The order of levels in a three-term power-law potential in two dimensions

(a) A particle in two dimensions has H = −∇² + V with V = r²/2 + r/4 + 8/r² (ħ²/2m = 1). Let E(n, ℓ) be the level with n radial nodes and angular momentum ℓ ≥ 0. Place E(1, 1) among the nodeless levels E(0, ℓ).
(b) As in (a), with V = 2r² + r/4 + 8/r².

Bounds are rounded outwards (lower ones down, upper ones up). Percentages come from the rounded numbers as printed.

(a) Sector ℓ = 1. Writing ψ = re^(iθ)f(r) makes f a radial function in 4 dimensions, with ∇²f = f″ + 3f′/r and weight r³. Let ξ = P exp(−∫W dr) have one node. States that vanish at ξ's node form a subspace of codimension one, on which Barta's argument works on each side, so E(1, 1) ≥ inf U with U = Hξ/ξ = V + div W − W² + (2WP′ − ∇²P)/P and div W = W′ + 3W/r. W is chosen to cancel the pole, and primes mean d/dr. Take P = r − 23/10 and W = 7r/10 − 9/100 − 499/(250r). Then
  2WP′ − ∇²P = 7r/5 − 9/50 − 874/(125r) = (7/5 + 76/(25r))(r − 23/10)
  V + div W − W² = r²/100 + 47r/125 + 55863/10000 − 3933/(6250r) + 1499/(62500r²)
  U = r²/100 + 47r/125 + 69863/10000 + 15067/(6250r) + 1499/(62500r²)
  r²(U − 179/20) = r⁴/100 + 47r³/125 − 19637r²/10000 + 15067r/6250 + 1499/62500 = r(r − 12/5)²(r/100 + 53/125) + (139/10000)(r − 788/695)² + 17/2780 ≥ 0
so E(1, 1) ≥ 179/20 = 8.95.

Take φ = r⁶ e^(−7r/2) and the orthogonal χ = (r − 16/7)φ. Matrix elements are taken as (g, Hh) = ∫(g′h′ + Vgh). Averaging over the normalized φ², ⟨rⁿ⁺¹⟩/⟨rⁿ⟩ = (n + 16)/7, so ⟨1/r²⟩ = 7/30, ⟨1/r⟩ = 7/15, ⟨r⟩ = 16/7, ⟨r²⟩ = 272/49, ⟨r³⟩ = 4896/343 and ⟨r⁴⟩ = 93024/2401. Then
  (φ, Hφ) = ⟨r²/2 + r/4 + 49/4 − 42/r + 44/r²⟩ = 136/49 + 4/7 + 49/4 − 98/5 + 154/15 = 3683/588
  (φ, Hχ) = ⟨r³/2 − 25r²/28 + 327r/28 − 147/2 + 146/r − 704/(7r²)⟩ = 2448/343 − 1700/343 + 1308/49 − 147/2 + 1022/15 − 352/15 = 85/2058
  (χ, Hχ) = ⟨r⁴/2 − 57r³/28 + 2689r²/196 − 5081r/49 + 329 − 448/r + 11264/(49r²)⟩ = 46512/2401 − 69768/2401 + 182852/2401 − 81296/343 + 329 − 3136/15 + 5632/105 = 7269/2401
  ‖χ‖² = ⟨r² − 32r/7 + 256/49⟩ = 272/49 − 512/49 + 256/49 = 16/49
The Ritz values solve (E − 3683/588)(E − 7269/784) = 7225/1382976, so E(0, 1) ≤ 36539/4704 − √((7075/4704)² + 7225/1382976) < 6.27 and E(1, 1) ≤ 36539/4704 + √((7075/4704)² + 7225/1382976) < 9.28.

Sector ℓ = 3, where ψ = r³f(r) times a harmonic and the weight is r⁷. Take f = φ = r⁵ e^(−7r/2), so that f′/φ = 5/r − 7/2. Averaging over the normalized φ², ⟨rⁿ⁺¹⟩/⟨rⁿ⟩ = (n + 18)/7, so ⟨1/r²⟩ = 49/272, ⟨1/r⟩ = 7/17, ⟨r⟩ = 18/7 and ⟨r²⟩ = 342/49. Then
  kinetic = ⟨49/4 − 35/r + 25/r²⟩ = 49/4 − 245/17 + 1225/272 = 637/272
  potential = ⟨r²/2 + r/4 + 8/r²⟩ = 171/49 + 9/14 + 49/34 = 4643/833
and E(0, 3) ≤ 637/272 + 4643/833 < 7.92.

Sector ℓ = 5, where ψ = r⁵f(r) times a harmonic and the weight is r¹¹. Here H ≥ inf U with U = V + div W − W² and div W = W′ + 11W/r. For W = 2r/3,
  div W = 8 and W² = 4r²/9
  U = r²/18 + r/4 + 8 + 8/r²
  r²(U − 81/8) = r⁴/18 + r³/4 − 17r²/8 + 8 = (r − 3)²(r²/18 + 7r/12 + 7/8) + 1/8 ≥ 0
so E(0, 5) ≥ 81/8 > 10.12.

So E(0, 3) < E(1, 1) < E(0, 5), with 8.95 ≤ E(1, 1) ≤ 9.28, a width of 11% of its numerical height above E(0, 1). These bounds don't place E(0, 4). Numerically (uncertified), E(1, 1) ≈ 9.163, E(0, 1) ≈ 6.226, E(0, 3) ≈ 7.895, E(0, 4) ≈ 9.042 and E(0, 5) ≈ 10.289.

(b) Sector ℓ = 1. Writing ψ = re^(iθ)f(r) makes f a radial function in 4 dimensions, with ∇²f = f″ + 3f′/r and weight r³. Take P = r − 5/3 and W = 7r/5 − 7/30 − 2/r. Then
  2WP′ − ∇²P = 14r/5 − 7/15 − 7/r = (14/5 + 21/(5r))(r − 5/3)
  V + div W − W² = r²/25 + 271r/300 + 10031/900 − 49/(30r)
  U = r²/25 + 271r/300 + 12551/900 + 77/(30r)
  r(U − 683/40) = r³/25 + 271r²/300 − 5633r/1800 + 77/30 = (r − 3/2)²(r/25 + 58/75) + (1/4)(r − 9/5)² + r/1800 + 1/60 ≥ 0
so E(1, 1) ≥ 683/40 > 17.07.

Take φ = r^(11/2) e^(−9r/2) and the orthogonal χ = (r − 5/3)φ. Averaging over the normalized φ², ⟨rⁿ⁺¹⟩/⟨rⁿ⟩ = (n + 15)/9, so ⟨1/r²⟩ = 81/182, ⟨1/r⟩ = 9/14, ⟨r⟩ = 5/3, ⟨r²⟩ = 80/27, ⟨r³⟩ = 1360/243 and ⟨r⁴⟩ = 2720/243. Then
  (φ, Hφ) = ⟨2r² + r/4 + 81/4 − 99/(2r) + 153/(4r²)⟩ = 160/27 + 5/12 + 81/4 − 891/28 + 12393/728 = 33119/2808
  (φ, Hχ) = ⟨2r³ − 37r²/12 + 119r/6 − 351/4 + 505/(4r) − 255/(4r²)⟩ = 2720/243 − 740/81 + 595/18 − 351/4 + 4545/56 − 20655/728 = 479/3159
  (χ, Hχ) = ⟨2r⁴ − 77r³/12 + 899r²/36 − 4511r/36 + 573/2 − 850/(3r) + 425/(4r²)⟩ = 5440/243 − 26180/729 + 17980/243 − 22555/108 + 573/2 − 1275/7 + 34425/728 = 247769/75816
  ‖χ‖² = ⟨r² − 10r/3 + 25/9⟩ = 80/27 − 50/9 + 25/9 = 5/27
The Ritz values solve (E − 33119/2808)(E − 247769/14040) = 229441/1848015, so E(0, 1) ≤ 34447/2340 − √((41087/14040)² + 229441/1848015) < 11.78 and E(1, 1) ≤ 34447/2340 + √((41087/14040)² + 229441/1848015) < 17.67.

Sector ℓ = 3, where ψ = r³f(r) times a harmonic and the weight is r⁷. Take f = φ = r⁵ e^(−5r), so that f′/φ = 5/r − 5. Averaging over the normalized φ², ⟨rⁿ⁺¹⟩/⟨rⁿ⟩ = (n + 18)/10, so ⟨1/r²⟩ = 25/68, ⟨1/r⟩ = 10/17, ⟨r⟩ = 9/5 and ⟨r²⟩ = 171/50. Then
  kinetic = ⟨25 − 50/r + 25/r²⟩ = 25 − 500/17 + 625/68 = 325/68
  potential = ⟨2r² + r/4 + 8/r²⟩ = 171/25 + 9/20 + 50/17 = 17393/1700
and E(0, 3) ≤ 325/68 + 17393/1700 = 12759/850 < 15.02.

Sector ℓ = 5, where ψ = r⁵f(r) times a harmonic and the weight is r¹¹. Here H ≥ inf U with U = V + div W − W² and div W = W′ + 11W/r. For W = 4r/3,
  div W = 16 and W² = 16r²/9
  U = 2r²/9 + r/4 + 16 + 8/r²
  r²(U − 577/30) = 2r⁴/9 + r³/4 − 97r²/30 + 8 = r(r − 9/4)²(2r/9 + 5/4) + (19/15)(r − 5/2)² + r/192 + 1/12 ≥ 0
so E(0, 5) ≥ 577/30 > 19.23.

So E(0, 3) < E(1, 1) < E(0, 5), with 17.07 ≤ E(1, 1) ≤ 17.67, a width of 10% of its numerical height above E(0, 1). These bounds don't place E(0, 4). Numerically (uncertified), E(1, 1) ≈ 17.453, E(0, 1) ≈ 11.719, E(0, 3) ≈ 14.953, E(0, 4) ≈ 17.183 and E(0, 5) ≈ 19.611.